A gap from dropping squares of the density: one S–S σ bond and four lone pairs of disulfane with its H3–S1–S2–H4 dihedral at 30°

Disulfane (H₂S₂, SMILES SS, with its heavy atoms numbered from the left), turned about its S1–S2 bond so that the dihedral H3–S1–S2–H4 is 30° (from 96°). Bond lengths in Å: S1–S2 2.04. We keep 10 electrons in 6 delocalized RHF/6-31G* orbitals, named by their main parts, and freeze the other 24. Filled in the mean field: 1 = σ(S1–S2) + sp(S1) + sp(S2), 2 = sp(S1) − sp(S2), 3 = σ(S1–S2) − sp(S1) − sp(S2), 4 = p(S1) + p(S2), 5 = p(S1) − p(S2). Empty: 6 = σ*(S1–S2).
H = Σ h_pq E_pq + ½ Σ (pq|rs) (E_pq E_rs − δ_qr E_ps), where E_pq = a†_p↑ a_q↑ + a†_p↓ a_q↓. It is defined by these rounded integrals, in millihartree, with h_pq = h_qp and (pq|rs) = (qp|rs) = (rs|pq). Any others are small, and are set to zero.
h11 = −4242, h22 = −3662, h33 = −3484, h44 = −3390, h55 = −3224, h66 = −3317, h13 = −248, h15 = −30, h24 = −1, h26 = −309, h35 = −2, h46 = −22
(11|11) = 506, (11|22) = 388, (11|33) = 386, (11|44) = 383, (11|55) = 360, (11|66) = 428, (22|22) = 395, (22|33) = 364, (22|44) = 339, (22|55) = 342, (22|66) = 363, (33|33) = 374, (33|44) = 334, (33|55) = 330, (33|66) = 372, (44|44) = 357, (44|55) = 346, (44|66) = 352, (55|55) = 347, (55|66) = 342, (66|66) = 406
(12|12) = 97, (13|13) = 62, (14|14) = 53, (15|15) = 31, (16|16) = 65, (23|23) = 106, (24|24) = 39, (25|25) = 55, (26|26) = 47, (34|34) = 20, (35|35) = 21, (36|36) = 78, (45|45) = 117, (46|46) = 17, (56|56) = 18
(11|13) = 70, (11|15) = 12, (11|24) = 1, (11|26) = 77, (11|35) = −2, (11|46) = 7, (22|13) = −12, (22|15) = −3, (22|24) = 1, (22|26) = 17, (22|35) = 6, (22|46) = −1, (33|13) = 20, (33|15) = 1, (33|24) = 5, (33|26) = 10, (33|46) = −1, (44|13) = 28, (44|15) = 7, (44|24) = 3, (44|26) = 37, (44|35) = −6, (44|46) = 4, (55|13) = 13, (55|15) = −4, (55|24) = −7, (55|26) = 24, (55|35) = 3, (55|46) = 2, (66|13) = 46, (66|15) = 4, (66|26) = 39, (66|35) = 1, (66|46) = 3
(12|14) = 2, (12|16) = 52, (12|23) = −81, (12|25) = −20, (12|34) = −15, (12|36) = 64, (12|45) = 88, (12|56) = 5, (13|15) = 1, (13|24) = −9, (13|26) = 34, (13|35) = −3, (13|46) = 1, (14|16) = 4, (14|23) = −11, (14|25) = 43, (14|34) = −5, (14|36) = 5, (14|45) = 10, (14|56) = 21, (15|24) = 32, (15|26) = 4, (15|35) = −14, (15|46) = 15, (16|23) = −11, (16|25) = −5, (16|34) = −5, (16|36) = 32, (16|45) = 47, (16|56) = 2, (23|25) = 15, (23|34) = 15, (23|36) = −70, (23|45) = −80, (23|56) = −10, (24|26) = −4, (24|35) = −20, (24|46) = 11, (25|34) = −15, (25|36) = −15, (25|45) = −17, (25|56) = 8, (26|35) = −4, (26|46) = 2, (34|36) = −11, (34|45) = −16, (34|56) = 7, (35|46) = 4, (36|45) = 71, (36|56) = 6, (45|56) = 8

The aim is a proved window on the lowest singlet level of one symmetry, with a gap that comes from an operator below H whose levels can be written down. The exact low levels and their states were computed first, by diagonalization. No proof relies on them, but they were used to pose the problem, and help to choose the symmetry, where to start, which bounds to try or keep and when to stop. A ket such as |222u2d⟩ is the normalized, spin-adapted configuration with those occupations n1, n2, …, where u and d are single electrons that raise and lower the running spin by ½ (Condon–Shortley phases, creators in orbital order). Numbers are shown rounded, so 0.00 need not be exactly zero, and bounds are rounded outwards. Any number whose inputs aren't all shown comes from unrounded values, and a list of the lowest or largest may stop within a tie.

Setting up
Every term of H conserves the parity of n2 + n4 + n6. E₁ ≤ E₂ ≤ … are the levels of H on the 12 singlet configurations of 10 electrons with n2 + n4 + n6 even.
Measure energies from ⟨222220|H|222220⟩ = −20939. The mean field of |222220⟩, F_pq = h_pq + Σ_r n_r [(pq|rr) − ½(pr|rq)], has F11 = −945, F22 = −698, F33 = −491, F44 = −458, F55 = −345 and F66 = 172, with the rest at most 3 in size.
The lowest diagonal energies:
  |222220⟩ at 0
  ⟨222u2d|H|222u2d⟩ = F66 − F44 − (44|66) + 2(46|46) = 172 + 458 − 352 + 2·17 = 312
  ⟨222202|H|222202⟩ = 2F66 − 2F55 + (55|55) + (66|66) − 4(55|66) + 2(56|56) = 2·172 + 2·345 + 347 + 406 − 4·342 + 2·18 = 455
  |2u222d⟩ at 601, |22u2d2⟩ at 605

A trial state for E₁
Let ψ be the normalized lowest state in a trial space of selected configurations, with the mean μ (an upper bound), the residual r = (H − μ)ψ and the variance σ² = |r|². Select |222220⟩. Then μ = 0.0 and σ² = 15300. Adding a configuration f, with residual r and Δ = H_ff − μ, should lower μ by the second-order gain √(Δ²/4 + r²) − Δ/2 ≈ r²/Δ. Each addition cancels its share of σ², but brings new residuals.
Candidates to add:
  |220222⟩: r = 78, Δ = 774, gain 7.8, share 40%
  |202222⟩: r = 47, Δ = 1183, gain 1.9, share 14%
  |u2d222⟩: r = −45, Δ = 1177, gain 1.7, share 13%
  |022222⟩: r = 65, Δ = 1564, gain 2.7, share 28%
Add |220222⟩, |u2d222⟩ and |022222⟩, the best three of these for μ. Then μ = −12.07 and σ² = 1900. Choosing by gain gives μ = −10.9, σ² = 3210. If the first level is E and the second is at least β > μ, then ⟨(H − E)(H − β)⟩ ≥ 0 gives Temple's bound E ≥ μ − σ²/(β − μ), whose last term is the loss.

Dropping every square
For any occupations ν, put ρ_pp = n_p − ν_p and, for p < q, ρ_pq = E_pq + E_qp. With a and b running over these pairs, H = c + Σ u_a ρ_a + W, where W = ½ Σ (a|b) ρ_a ρ_b and u_pq = h_pq + Σ_r [ν_r (pq|rr) − ½(pr|rq)]. Any part of W with a positive definite matrix is a sum of squares and can be dropped, as in Onsager's argument.
Take ν from |222220⟩, so that u_pq = F_pq + ½ Σ_r (ν_r − 1)(pr|rq):
  u11 = −945 + ½(506 + 97 + 62 + 53 + 31 − 65) = −603
  u22 = −698 + ½(97 + 395 + 106 + 39 + 55 − 47) = −375.5
  u33 = −491 + ½(62 + 106 + 374 + 20 + 21 − 78) = −238.5
  u44 = −458 + ½(53 + 39 + 20 + 357 + 117 − 17) = −173.5
  u55 = −345 + ½(31 + 55 + 21 + 117 + 347 − 18) = −68.5
  u66 = 172 + ½(65 + 47 + 78 + 17 + 18 − 406) = 81.5
  u13 = 0 + ½(70 − 81 + 20 − 5 − 14 − 32) = −21
  u15 = −2.5, u24 = 2, u26 = −7.5, u35 = −4.5, u46 = −2
There W has the mean ½ Σ (pq|pq)⟨ρ_pq²⟩ = 65 + 47 + 78 + 17 + 18 = 225, so c = −225. The rounded matrix (a|b) is positive definite, by an exact check, once 1 is added to each (pq|pq) with p < q. As ρ_pq² ≤ 4, this shows that W ≥ −½·1·4·15 = −30. That leaves the one-electron operator 2663 + Σ u_pq E_pq. Rotating the orbitals within each symmetry to diagonalize u turns its diagonal into −604.2, −375.6, −237.4, −173.5, −68.4 and 81.6. The lowest fillings in this sector:
  222220, one singlet: 2663 − 2·604.2 − 2·375.64 − 2·237.4 − 2·173.5 − 2·68.4 = −255.3
  222121, one singlet: −255.28 + 173.5 + 81.64 = −0.1
  222202, one singlet: −255.3 + 2·68.4 + 2·81.6 = 44.7
So E₁ ≥ −256 and E₂ ≥ −1. With β = −1, E₁ ≥ −12.07 − 1900/11.1 = −184.

Keeping the Coulomb terms
For a diagonal bound, keep back C = ½κ Σ (pp|qq) ρ_pp ρ_qq − ½η Σ ρ_pp² from W, and borrow ½ε ρ_pq² for each p < q, with ε large enough that the rest is positive definite given Σ ρ_pp = 0. Since ρ_pq is at most m = 2 − |n_p + n_q − 2| in size, H is at least the diagonal B = c + Σ u_pp ρ_pp + C − Σ |u_pq| m − ½ε Σ m². Scan 21 pairs of κ and η. With β for level 2 of B, these rows have the best pair and some others:
  κ = 0 and η = 0: ε = 0.5, β = 13.5
  κ = 0.5 and η = 0: ε = 83, β = −700
  κ = 0.8 and η = 0: ε = 341.5, β = −3244
  κ = 1 and η = 5: ε = 1231.5, β = −12136
  κ = 1 and η = 10: ε = 571, β = −5551
  κ = 1 and η = 20: ε = 241, β = −2291
  κ = 1 and η = 40: ε = 76, β = −721
With κ = 0 and η = 0, an exact check allows ε = 0.5, and B is lowest in this sector for these occupations:
  222220, one singlet: −225 + 0 + 0 − 19 − 5 = −249
  222121, one singlet: −225 + 255 + 0 − 13.5 − 3 = 13.5
  222202, one singlet: −225 + 300 + 0 − 14 − 5 = 56
So E₁ ≥ −249 and E₂ ≥ 13. With β = 13, E₁ ≥ −12.07 − 1900/25.1 = −88.

Giving the squares back to the lowest configurations
On |222220⟩, |222u2d⟩ and |222202⟩, B is −249, 13.5 and 56, whereas H_ff is 0, 312 and 455. On the rest, B ≥ 209. Of five such sets of lowest configurations that were tried, this one best combines a wide gap with a small matrix.
Let i and j run over a model space, and on the span of the other configurations let H be at least a diagonal matrix with entries b_f > e. Completing the square in their amplitudes folds them into the effective Hamiltonian M_ij = H_ij − Σ_f H_if H_fj/(b_f − e) (Löwdin's partitioning). As H − e has no more negative eigenvalues than M − e, and M falls as e rises, level k is at least the lesser of e and M's k-th eigenvalue.
Fold into |222220⟩, |222u2d⟩ and |222202⟩, with b_f = B_f and e = 160. This e is a round value near the best one, which was found numerically. The largest terms:
  |222022⟩: couplings 17, −2.8, 117; H_ff = 649, b_f − e = 112
  |22u2d2⟩: couplings −8.5, 78, −14; H_ff = 605, b_f − e = 49.5
  |220222⟩: couplings 78, 16, 21; H_ff = 774, b_f − e = 199
  |202222⟩: couplings 47, 5.7, 55; H_ff = 1183, b_f − e = 505
  |u222d2⟩: couplings −2.8, 68, 16; H_ff = 974, b_f − e = 416
Then:
  M11 = 0 − 78²/199 − 65²/932 − 47²/505 − … = −48
  M22 = 312 − 78²/49.5 − 68²/416 − 16²/199 − … = 176
  M33 = 455 − 117²/112 − 55²/505 − 14²/49.5 − … = 314
  M13 = 18 − 17·117/112 − 78·21/199 − 47·55/505 + … = −15
  M23 = −11 + 78·14/49.5 + 2.8·117/112 − 68·16/416 + … = 10
M's lower triangle:
  |222220⟩: −47.5
  |222u2d⟩: 6, 176
  |222202⟩: −15, 10, 314
Its eigenvalues are −48, 176 and 315. So E₂ ≥ 160. With β = 160, E₁ ≥ −12.07 − 1900/172 = −23.2.
Keeping squares within bonds was also tried, and gives β = −101 (computed), so it isn't used.

Improving the trial state for E₁
Candidates to add:
  |222202⟩: r = 0.994·18 − 0.099·21 − 0.037·31 + 0.042·20 = 15.5, Δ = 467, gain 0.51, share 13%
  |222022⟩: r = 0.994·17 − 0.099·20 − 0.037·53 + 0.042·7.1 = 13.3, Δ = 661, gain 0.27, share 9%
  |22u2d2⟩: r = −0.994·8.485 + 0.099·9.9 − 0.042·9 + 0.037·1.4 = −7.78, Δ = 617, gain 0.098, share 3%
  |202222⟩: r = 0.994·47 − 0.099·106 + 0.042·115 − 0.037·97 = 37.5, Δ = 1195, gain 1.2, share 74%
Add |222202⟩ and |202222⟩, the best two of these for the window. Then μ = −13.69 and σ² = 153. So E₁ ≥ −13.69 − 153/173.7 = −14.58. From here, aim for a window of at most 0.5 on E₁.
Candidates to add:
  |222022⟩: r = 8.8, Δ = 663, gain 0.12, share 51%
  |22u2d2⟩: r = −6.78, Δ = 619, gain 0.074, share 30%
  |u222d2⟩: r = −4.03, Δ = 988, gain 0.016, share 11%
Add |222022⟩, the best one of these for the window. Then μ = −13.81 and σ² = 77.8. So E₁ ≥ −13.814 − 77.8/174 = −14.27. Instead, |22u2d2⟩ gives μ = −13.77, σ² = 121, E₁ ≥ −14.47; |u222d2⟩ gives μ = −13.71, σ² = 135, E₁ ≥ −14.49.

Result
So E₁ lies in [−14.27, −13.81], a window of 0.46. Diagonalization gives E₁ = −13.933 and E₂ = 281 (computed).
Temple's loss with each β, for the states with σ² = 1900 and 77.8:
  no squares kept, β = −1: 170 and 6.1
  Coulomb terms, β = 13: 76 and 2.9
  folding, β = 160: 11 and 0.45
  the exact E₂, β = 281: 6.5 and 0.26

A second case: one S–H σ bond and one lone pair of disulfane with its S1–S2–H4 angle at 140°

Disulfane (H₂S₂, SMILES SS, with its heavy atoms numbered from the left), with its S1–S2–H4 angle set to 140°. Bond lengths in Å: S2–H4 1.34. We keep 4 electrons in 3 localized RHF/6-31G* orbitals, and freeze the other 30. Filled in the mean field: 1 = σ(S2–H4), 2 = p(S2). Empty: 3 = σ*(S2–H4).
Now H has these integrals:
h11 = −2127, h22 = −1623, h33 = −1327, h12 = 4, h13 = −98, h23 = 1
(11|11) = 623, (11|22) = 396, (11|33) = 549, (22|22) = 463, (22|33) = 376, (33|33) = 541
(12|12) = 29, (13|13) = 134, (23|23) = 19
(11|12) = −1, (11|13) = −26, (22|12) = −1, (22|13) = 72, (33|12) = −1, (33|13) = −57
(12|13) = 1, (12|23) = 21

The aim is a proved window on the lowest singlet level, with a gap that comes from an operator below H whose levels can be written down. Again the exact levels and states were used to pose the problem, and help to choose where to start, which bounds to try or keep and when to stop.

Setting up
E₁ ≤ E₂ ≤ … are the levels of H on the 6 singlet configurations of 4 electrons.
Measure energies from ⟨220|H|220⟩ = 2h11 + 2h22 + (11|11) + (22|22) + 4(11|22) − 2(12|12) = −2·2127 − 2·1623 + 623 + 463 + 4·396 − 2·29 = −4888. The mean field of |220⟩ has F11 = −741, F22 = −397 and F33 = 370, with the rest at most 2 in size.
The lowest diagonal energies:
  |220⟩ at 0
  ⟨2ud|H|2ud⟩ = F33 − F22 − (22|33) + 2(23|23) = 370 + 397 − 376 + 2·19 = 429 (p(S2) → σ*)
  ⟨u2d|H|u2d⟩ = F33 − F11 − (11|33) + 2(13|13) = 370 + 741 − 549 + 2·134 = 830 (σ → σ*)
  ⟨202|H|202⟩ = 2F33 − 2F22 + (22|22) + (33|33) − 4(22|33) + 2(23|23) = 2·370 + 2·397 + 463 + 541 − 4·376 + 2·19 = 1072 (p(S2)² → σ*²)

A trial state for E₁
Select |220⟩. Then μ = 0.0 and σ² = 18300.
Candidates to add:
  |022⟩ (σ² → σ*²): r = 134, Δ = 1458, gain 12, share 98%
Add it. Then μ = −12.2 and σ² = 273.

Dropping every square
Take ν from |220⟩, so that u_pq = F_pq + ½ Σ_r (ν_r − 1)(pr|rq):
  u11 = −741 + ½(623 + 29 − 134) = −482
  u22 = −397 + ½(29 + 463 − 19) = −160.5
  u33 = 370 + ½(134 + 19 − 541) = 176
  u13 = −1 + ½(−26 + 21 + 57) = 25
  u12 = 1, u23 = 0.5
There W has the mean ½ Σ (pq|pq)⟨ρ_pq²⟩ = 134 + 19 = 153, so c = −153. The matrix (a|b) is positive definite, by an exact check, so W ≥ 0. That leaves the one-electron operator 1132 + Σ u_pq E_pq. Rotating the orbitals to diagonalize u turns its diagonal into −483.0, −160.5 and 176.9. The lowest fillings in this sector:
  220, one singlet: 1132 − 2·482.95 − 2·160.5 = −154.9
  211, one singlet: −154.9 + 160.5 + 176.9 = 182.5
  121, one singlet: −154.9 + 483.0 + 176.9 = 505.0
So E₁ ≥ −155 and E₂ ≥ 182. With β = 182, E₁ ≥ −12.21 − 273/194 = −13.62.

Keeping squares within bonds
To keep more, split the orbitals into pieces, and keep back from W some squares within single pieces. Borrow ½ε ρ_pq² for each pair across pieces, with ε the least whole number that makes the rest positive definite given Σ ρ_pp = 0. For such a pair u ρ_pq − ½ε ρ_pq² ≥ −(|u| + ε) m, where m can be n_p + n_q, 2 or 4 − n_p − n_q, and we take these for ν_p + ν_q below, at and above 2. What remains is a sum of independent pieces, whose levels add.
The pieces are (1,3) and orbital 2. With nothing kept, ε = 0 and level 2 is β = 181, with three electrons in (1,3) and one electron in orbital 2. Each round scans a grid of multiples for each square, and a grid of changes to all of them at once. Each row is the best of one scan.
Changing these multiples of squares, with any others as they were (a negative one is borrowed):
  35(ρ13 − 0.1(ρ33 − ρ11))²: ε = 0, β = 217
  50(ρ11 + ρ33)²: ε = 0, β = 231
  10(ρ13 − 0.1(ρ33 − ρ11))² and 50(ρ11 + ρ33)²: ε = 0, β = 241
Keep 10(ρ13 − 0.1(ρ33 − ρ11))² and 50(ρ11 + ρ33)². Level 2 then has three electrons in (1,3) and one electron in orbital 2. Another round finds nothing worth keeping.
Keeping 10(ρ13 − 0.1(ρ33 − ρ11))² + 50(ρ11 + ρ33)², an exact check allows ε = 0. The pairs across pieces take c to −154 and the u_pp to −481, −159.5 and 176. Each piece's levels, for 0, 1, 2, … electrons:
  (1,3): 1162; 540, 1200; singlets 18, 698, 1337 and triplet 657; 235, 895; 552
  orbital 2: 319; 159.5; 0
The lowest sums that can be a singlet:
  nothing excited: −154 + 18.2 + 0 = −135.8
  three electrons in (1,3) and one electron in orbital 2: −154 + 235.4 + 159.5 = 240.9
  the second singlet of (1,3): −154 + 697.75 + 0 = 543.75
So E₁ ≥ −136 and E₂ ≥ 240. With β = 240, E₁ ≥ −12.21 − 273/252 = −13.30.
Keeping the Coulomb terms was also tried, and gives β = 217 in the best try (computed), so it isn't used. Treating the lowest few configurations exactly was also tried, and gives β = 379 in the best try (computed), but the simpler bounds above are kept.

Improving the trial state for E₁
Candidates to add:
  |202⟩: r = 0.996·19 − 0.091·29 = 16.3, Δ = 1084, gain 0.245, share 97%
Add it. Then μ = −12.4580 and σ² = 9.84. So E₁ ≥ −12.4580 − 9.84/252 = −12.4971.

Result
So E₁ lies in [−12.4971, −12.458], a window of 0.0391. Diagonalization gives E₁ = −12.46976 and E₂ = 399 (computed).
Temple's loss with each β, for the states with σ² = 273 and 9.84:
  no squares kept, β = 182: 1.4 and 0.051
  squares within bonds, β = 240: 1.1 and 0.039
  the exact E₂, β = 399: 0.66 and 0.024